Flux 0 or π in the spinless t–V model on the chain of linked squares

Spinless fermions move on an infinite one-dimensional lattice with sites A, B, C and D in each cell. Each cell's bonds, with the far end's cell offset in brackets, are of two types:
  α (in squares): A–B, A–C, B–D, C–D, with t = 1
  β (links): D–A(1), with t = 1.5
Coordination numbers are 3 for A and D, and 2 for B and C.

  H = Σ_bonds [−t T_ij + V n_i n_j],

with T_ij = c†_i c_j + h.c. and n_i = c†_i c_i. Here V = 1. In a second model t has the opposite sign on A–C, in every cell. Which has the lower ground-state energy per site e, at n = 1/8, 1/4, 1/2, 5/8 and 3/4 fermions per site?

Bounds are rounded outwards (lower ones down, upper ones up). Gaps come from the printed numbers.

Only the product of signs around a ring matters. The mean diagonal element of the k-th power of the matrix −t_ij sums closed walks of k steps. For k = 2 to 6 it is 3.125, 0, 19.53125, 0 and 135.5703125 in the first model, and 3.125, 0, 15.53125, 0 and 84.5703125 in the second, so rings of four sites tell them apart.

Lower bounds come from Anderson's argument. In a symmetry-averaged state equivalent terms have equal means, so one cell of H − μ Σ n_i has the same mean as any cluster operator h with the same total coefficient for each type of term. That mean is at least the lowest level of h over all particle numbers. The equivalent sites are A ~ D and B ~ C. In the second model the symmetries may change signs of c, so within a type a hopping on a reversed bond counts with a minus sign. The coefficients are optimized on the sites D0 A1 B1 C1 D1 A2, and then on A0 B0 C0 D0 A1 B1 C1 D1 A2 B2 C2 D2 A3, in 3 s a point. Sites are named by position, so B1 is site B of cell 1. Upper bounds are from matrix-product states of bond dimension up to 56. The gap between the two is given relative to the energy that the upper bound gains over uncorrelated sites, filled at random.

For the first model at n = 1/2, with sites numbered from 1 as listed, the coefficients on six sites, at μ = 0.9, round to
  h = −4(T_23 + T_24 + T_35 + T_45)/4 − 1.5(T_12 + T_56)/2 + 4(n_2 n_3 + n_2 n_4 + n_3 n_5 + n_4 n_5)/4 + (n_1 n_2 + n_5 n_6)/2 − 0.24(n_1 + n_6)/2 − 1.56(n_2 + n_5)/2 − 1.8(n_3 + n_4)/2.
With 0, 1, 2, … fermions the lowest levels are about 0.00, −2.94, −3.925, −3.920, −3.917, −2.14, 1.40. The proved minimum gives e ≥ [−3.9253 + 0.9 × 2]/4 ≥ −0.5314. A separate certificate, not shown, has less rounded coefficients, and its own minimum over all particle numbers gives −0.5304.

For the second, the coefficients on six sites, at μ = 1.167, round to
  h = −0.973 T_23 + 0.964 T_24 − 1.031 T_35 − 1.032 T_45 − 0.732 T_12 − 0.768 T_56 + 0.973 n_2 n_3 + 1.004 n_2 n_4 + 1.013 n_3 n_5 + 1.01 n_4 n_5 + 0.469 n_1 n_2 + 0.531 n_5 n_6 − 0.148 n_1 − 1.005 n_2 − 1.025 n_5 − 0.156 n_6 − 1.161 n_3 − 1.173 n_4.
The levels are about 0.00, −2.67, −4.831, −4.819, −4.832, −2.50, 0.33. The proved minimum gives e ≥ [−4.8316 + 1.167 × 2]/4 = −0.6244.

The table's other lower bounds, including all those on 13 sites, come from separate certificates that are not shown. Unless stated otherwise, what follows uses the better lower bound in each row.
n | model | lower bound, 6 sites | lower bound, 13 sites | upper bound | uncorrelated sites | gap
1/8 | first | −0.3608 | −0.3476 | −0.3430 | 0.0195 | 1.3%
1/8 | second | −0.2939 | −0.2939 | −0.2938 | 0.0195 | 0.032%
1/4 | first | −0.6071 | −0.5838 | −0.5748 | 0.0781 | 1.4%
1/4 | second | −0.5675 | −0.5664 | −0.5662 | 0.0781 | 0.031%
1/2 | first | −0.5304 | −0.4996 | −0.4921 | 0.3125 | 0.93%
1/2 | second | −0.6244 | −0.6217 | −0.6216 | 0.3125 | 0.011%
5/8 | first | −0.3859 | −0.3598 | −0.3466 | 0.4883 | 1.6%
5/8 | second | −0.3883 | −0.3430 | −0.3321 | 0.4883 | 1.3%
3/4 | first | −0.0441 | −0.0261 | −0.0230 | 0.7031 | 0.43%
3/4 | second | −0.0196 | −0.0191 | −0.0190 | 0.7031 | 0.014%

The second energy minus the first lies, at
  n = 1/8: between −0.2939 + 0.3430 = 0.0491 and −0.2938 + 0.3476 = 0.0538, so the first model is lower.
  n = 1/4: between −0.5664 + 0.5748 = 0.0084 and −0.5662 + 0.5838 = 0.0176, so the first model is lower.
  n = 1/2: between −0.6217 + 0.4921 = −0.1296 and −0.6216 + 0.4996 = −0.122, so the second model is lower.
  n = 5/8: between −0.3430 + 0.3466 = 0.0036 and −0.3321 + 0.3598 = 0.0277, so the first model is lower.
  n = 3/4: between −0.0191 + 0.0230 = 0.0039 and −0.0190 + 0.0261 = 0.0071, so the first model is lower.
The 6-site bounds already decide n = 1/8, 1/4, 1/2 and 3/4. By continuity the two energies cross between n = 1/4 and 1/2, and between n = 1/2 and 5/8.